Ground-state energy of a 6:1 mixture of parallel dipoles with Z = 1 and 13 in 2 dimensions

Classical parallel dipoles of the species P and Q, with moments Z = 1 and 13, fill a plane in the proportions 6:1. The pair energy is Z_i Z_j/r³. The dipoles are normal to the plane, and there is one per unit area on average. Bound E₀, the infimum of the energy per formula unit P₆Q over all periodic arrangements, with any cell.

Bounds are rounded outwards (lower ones down, upper ones up). Gaps and other differences come from the printed bounds.

Write 1/r³ = (2/√π) ∫ √τ exp(−τr²) dτ. Each Gaussian is nonnegative and so is its transform, so it contributes at least the larger of 0 and ½[(361/7)π/τ − 175], from the mean density and ΣZ² = 175. They cross at τ = (361/1225)π. Integrating gives Onsager's smearing bound, E₀ ≥ (4π/3) × 175 × (361/1225)^(3/2) ≥ 117.2.

A crystal with the energy ε per particle at density 1 has ερ^(3/2) at density ρ. Coexisting crystals at equal pressure then have the mean energy ⟨ε^(2/5)⟩^(5/2), so the table gives ε^(2/5). It has the pure crystals and the best compounds tried (overall or for this composition), whose free parameters are tuned within a range.
formula | structure type | if unmixed | change | value, at most
P | triangular | – | – | 1.81637
Q | triangular | – | – | 14.13700
PQ | checkerboard | 7.97669 | −0.11 | 7.86897
P₂Q | double rows (b/a = 2.19) | 5.92325 | −0.12 | 5.79844
P₂Q | centred honeycomb | 5.92325 | −0.12 | 5.80216
P₃Q | centred kagome | 4.89653 | −0.072 | 4.82483
P₄Q | squares in squares | 4.28050 | −0.12 | 4.16270
P₆Q | triangles in triangles | 3.57646 | −0.10 | 3.47222
The lowest combination with the right composition is P₆Q, with E ≤ 157.26. Here P₆Q is p6mm with a = 2.843, Q at (0, 0), P at (0.426, 0.852).

More generally, replace each pair energy by a smooth h_ij(r) that is no larger. If the matrix of Fourier transforms ĥ_ij(k) is positive semidefinite, the sum of h over all pairs and self-pairs is a sum of squares over k, so keeping k = 0 alone gives E₀ ≥ [Σ n_i n_j ĥ_ij(0)/7 − Σ n_i h_ii(0)]/2, where n = 6, 1. A semidefinite program takes h_ij as a Gaussian-smoothed pair energy plus a polynomial in r² times a Gaussian, and interval arithmetic verifies it. Its dual is the relaxed optimum, a set of neighbour shells (uncertified, and counted only above 0.02 neighbours) that no crystal need have. The table has the nearest shell of each kind of pair. Gaps are relative to the size of the upper bound.
method | P around P | Q around P | Q around Q | lower bound | gap | seconds (per Gaussian width)
Gaussians | – | – | – | 117.2 | 25% | –
degree 3 | 4.06 at 0.92 | 3.48 at 1.51 | – | 153.83 | 2.2% | 0.4
degree 7 | 3.63 at 0.86 | 1.71 at 1.40 | – | 155.85 | 0.90% | 0.5
degree 15 | 3.67 at 0.86 | 1.67 at 1.39 | 5.29 at 2.81 | 155.91 | 0.86% | 1.3
degree 25 | 3.68 at 0.86 | 1.66 at 1.39 | 4.84 at 2.78 | 155.94 | 0.84% | 2.5
So 155.94 ≤ E₀ ≤ 157.26. For comparison, P₆Q has 1 P around P at 0.73, 2 Q around P at 1.47 and 6 Q around Q at 2.84.

Do the species mix? For one species with Z = 1 at density 1, the same method proves an energy ε of at least 4.4463725 per particle. By scaling, a fully separated state, whatever its crystals, has E ≥ 7[Σ n (Z²ε)^(2/5)/7]^(5/2) ≥ 169.32, and the pure crystals above give E ≤ 169.33. The combination above is lower, so mixing saves between 12.06 and 13.39 per formula unit.